A sum of squares for the Hubbard model on a trigonal bipyramid

The operator cᵢσ removes an electron of spin σ, with nᵢσ = c†ᵢσcᵢσ and nᵢ = nᵢ↑ + nᵢ↓. Summing over both spins, over all sites and over the bonds 1–2, 1–3, 1–4, 1–5, 2–3, 2–4, 2–5, 3–4, 3–5, H = −Σ t(c†ᵢσcⱼσ + h.c.) + Σ U nᵢ↑nᵢ↓. There are N particles. Enclose the lowest eigenvalue E₀ for
  (a) t = −2; U = 1; N = 4
  (b) t = −2; U = 1; N = 5

Bounds are rounded outwards (lower ones down, upper ones up). Unless stated otherwise, percentages come from the rounded numbers as printed.

(a) The aim is to write the energy as a constant plus squares A†A, whose means cannot be negative. H is unchanged by complex conjugation, ↑ ↔ ↓ and the site permutations (1 2 3), (1 2) and (4 5). Average the ground state over the group that these generate, and write ≃ between operators that then have equal means. Then H ≃ 24c†₁↑c₂↑ + 48c†₁↑c₄↑ + 3n₁↑n₁↓ + 2n₄↑n₄↓. Take
  A₁ = 6c₁↑ + 5c₂↑ + 5c₃↑ + 8c₄↑ + c₅↑
    A₁†A₁ = 36n₁↑ + 25n₂↑ + 25n₃↑ + 64n₄↑ + n₅↑ + (30c†₁↑c₂↑ + 30c†₁↑c₃↑ + 48c†₁↑c₄↑ + 6c†₁↑c₅↑ + 25c†₂↑c₃↑ + 40c†₂↑c₄↑ + 5c†₂↑c₅↑ + 40c†₃↑c₄↑ + 5c†₃↑c₅↑ + 8c†₄↑c₅↑ + h.c.) ≃ 86n₁↑ + 65n₄↑ + 170c†₁↑c₂↑ + 288c†₁↑c₄↑ + 16c†₄↑c₅↑
  A₂ = c†₁↑ + c†₂↑ + c†₃↑ − 2c†₄↑ − 2c†₅↑
    A₂†A₂ = 11 − n₁↑ − n₂↑ − n₃↑ − 4n₄↑ − 4n₅↑ − (c†₁↑c₂↑ + c†₁↑c₃↑ − 2c†₁↑c₄↑ − 2c†₁↑c₅↑ + c†₂↑c₃↑ − 2c†₂↑c₄↑ − 2c†₂↑c₅↑ − 2c†₃↑c₄↑ − 2c†₃↑c₅↑ + 4c†₄↑c₅↑ + h.c.) ≃ 11 − 3n₁↑ − 8n₄↑ − 6c†₁↑c₂↑ + 24c†₁↑c₄↑ − 8c†₄↑c₅↑
  (Σn − 4) ≃ −4 + 6n₁↑ + 4n₄↑, whose mean is 0
Let W = 3A₁†A₁ + 4A₂†A₂ − 41(Σn − 4), and compare it with the energy term by term:
operator | coefficient in W | in 20H
c†₁↑c₂↑ | 3·170 + 4·(−6) = 486 | 480
c†₁↑c₄↑ | 3·288 + 4·24 = 960 | 960
n₁↑n₁↓ | 0 | 60
n₄↑n₄↓ | 0 | 40
n₁↑ | 3·86 + 4·(−3) − 41·6 = 0 | 0
n₄↑ | 3·65 + 4·(−8) − 41·4 = −1 | 0
c†₄↑c₅↑ | 3·16 + 4·(−8) = 16 | 0
1 | 4·11 − 41·(−4) = 208 | 0
So 20H ≃ W − 208 + n₄↑ − 6c†₁↑c₂↑ − 16c†₄↑c₅↑ + 60n₁↑n₁↓ + 40n₄↑n₄↓. As ⟨W⟩ ≥ 0 and products of n's have means in [0, 1] and the other terms in [−½, ½], E₀ ≥ (−208 − 3 − 8)/20 = −10.95.

For an upper bound, fill the orthogonal orbitals (−1, −1, −1, 2, 2) and (0, 1, −1, 0, 0) with both spins. Then γᵢⱼ = ⟨c†ᵢcⱼ⟩ for one spin is the sum of vᵢvⱼ/|v|² over the orbitals v, so γ₁₁ = γ₁₂ = γ₁₃ = 1/11, γ₂₂ = γ₃₃ = 13/22, γ₄₄ = γ₅₅ = 4/11, γ₁₄ = γ₁₅ = γ₂₄ = γ₂₅ = γ₃₄ = γ₃₅ = −2/11, γ₂₃ = −9/22. By Wick's theorem, ⟨nᵢnⱼ⟩ = γᵢᵢγⱼⱼ − γᵢⱼ², without the last term for opposite spins, so ⟨n₁↑n₁↓⟩ = 1/121, ⟨n₂↑n₂↓⟩ = ⟨n₃↑n₃↓⟩ = 169/484, ⟨n₄↑n₄↓⟩ = ⟨n₅↑n₅↓⟩ = 16/121. This gives 16·(1/11) + 48·(−2/11) + 8·(−9/22) = −116/11 from the hopping and 1/121 + 2·(169/484) + 2·(16/121) = 235/242 from the interaction. So ⟨H⟩ = −2317/242 ≤ −9.5743.

Hence −10.95 ≤ E₀ ≤ −9.5743, a gap of 13% of the energy that the trial state gains by hopping (10.545). Numerically (uncertified) E₀ ≈ −10.1347, so the lower bound has 59% of the slack. Of the unrounded lower bound's slack in the ground state, in shares rounded to add up, the squares in turn hold 9%, 1%, and the leftover terms 90%.

(b) Average as before. Then H ≃ 24c†₁↑c₂↑ + 48c†₁↑c₄↑ + 3n₁↑n₁↓ + 2n₄↑n₄↓. Take
  A₁ = 9c₁↑ + 9c₂↑ + 9c₃↑ + 2c₄↑ + 11c₅↑
    A₁†A₁ = 81n₁↑ + 81n₂↑ + 81n₃↑ + 4n₄↑ + 121n₅↑ + (81c†₁↑c₂↑ + 81c†₁↑c₃↑ + 18c†₁↑c₄↑ + 99c†₁↑c₅↑ + 81c†₂↑c₃↑ + 18c†₂↑c₄↑ + 99c†₂↑c₅↑ + 18c†₃↑c₄↑ + 99c†₃↑c₅↑ + 22c†₄↑c₅↑ + h.c.) ≃ 243n₁↑ + 125n₄↑ + 486c†₁↑c₂↑ + 702c†₁↑c₄↑ + 44c†₄↑c₅↑
  A₂ = 3c†₁↑ + 3c†₂↑ + 3c†₃↑ − 5c†₄↑ − 4c†₅↑
    A₂†A₂ = 68 − 9n₁↑ − 9n₂↑ − 9n₃↑ − 25n₄↑ − 16n₅↑ − (9c†₁↑c₂↑ + 9c†₁↑c₃↑ − 15c†₁↑c₄↑ − 12c†₁↑c₅↑ + 9c†₂↑c₃↑ − 15c†₂↑c₄↑ − 12c†₂↑c₅↑ − 15c†₃↑c₄↑ − 12c†₃↑c₅↑ + 20c†₄↑c₅↑ + h.c.) ≃ 68 − 27n₁↑ − 41n₄↑ − 54c†₁↑c₂↑ + 162c†₁↑c₄↑ − 40c†₄↑c₅↑
  A₃ = c†₁↑c†₁↓ (a Q condition, as squares of pairs c†c† are called)
    A₃†A₃ = 1 − n₁↑ − n₁↓ + n₁↑n₁↓ ≃ 1 − 2n₁↑ + n₁↑n₁↓
  (Σn − 5) ≃ −5 + 6n₁↑ + 4n₄↑, whose mean is 0
Let W = A₁†A₁ + A₂†A₂ + 45A₃†A₃ − 21(Σn − 5):
operator | in W | in 18H
c†₁↑c₂↑ | 486 − 54 = 432 | 432
c†₁↑c₄↑ | 702 + 162 = 864 | 864
n₁↑n₁↓ | 45 | 54
n₄↑n₄↓ | 0 | 36
n₁↑ | 243 − 27 + 45·(−2) − 21·6 = 0 | 0
n₄↑ | 125 − 41 − 21·4 = 0 | 0
c†₄↑c₅↑ | 44 − 40 = 4 | 0
1 | 68 + 45 − 21·(−5) = 218 | 0
So 18H ≃ W − 218 − 4c†₄↑c₅↑ + 9n₁↑n₁↓ + 36n₄↑n₄↓. Thus E₀ ≥ (−218 − 2)/18 = −110/9 ≥ −12.2223.

For an upper bound, take the product (unnormalized; a ket lists its sites' occupations 0, ↑, ↓ or 2, and its own creation operators stand in the order of those sites, ↑ before ↓):
  |2↑0⟩ − |20↑⟩ + |↑20⟩ + |↑↓↑⟩ − |↓↑↑⟩ − |02↑⟩ on sites 1, 2 and 4, with ⟨c†₁↑c₂↑⟩ = ⟨c†₁↑c₄↑⟩ = ⟨c†₂↑c₄↑⟩ = −1/3, ⟨c†₁↓c₂↓⟩ = −1/2, ⟨c†₁↓c₄↓⟩ = ⟨c†₂↓c₄↓⟩ = ⟨n₄↑n₄↓⟩ = 0, ⟨n₁↑n₁↓⟩ = ⟨n₂↑n₂↓⟩ = 1/3
  6|20⟩ − 7|↑↓⟩ + 7|↓↑⟩ + 6|02⟩ on sites 3 and 5, with ⟨c†₃↑c₅↑⟩ = ⟨c†₃↓c₅↓⟩ = −42/85, ⟨n₃↑n₃↓⟩ = ⟨n₅↑n₅↓⟩ = 18/85
The blocks are created one after another. Between two of them, hopping has mean 0, and densities are independent. This gives 12·(−1/3) + 4·(−1/2) + 8·(−42/85) = −846/85 from the hopping and 2·(1/3) + 2·(18/85) = 278/255 from the interaction. So ⟨H⟩ = −452/51 ≤ −8.8627.

Hence −12.2223 ≤ E₀ ≤ −8.8627, a gap of 34% of the energy that the trial state gains by hopping (9.953). Numerically E₀ ≈ −11.3730, so the upper bound has 75% of the slack. The squares hold 7%, 10%, 36%, and the leftover terms 47%.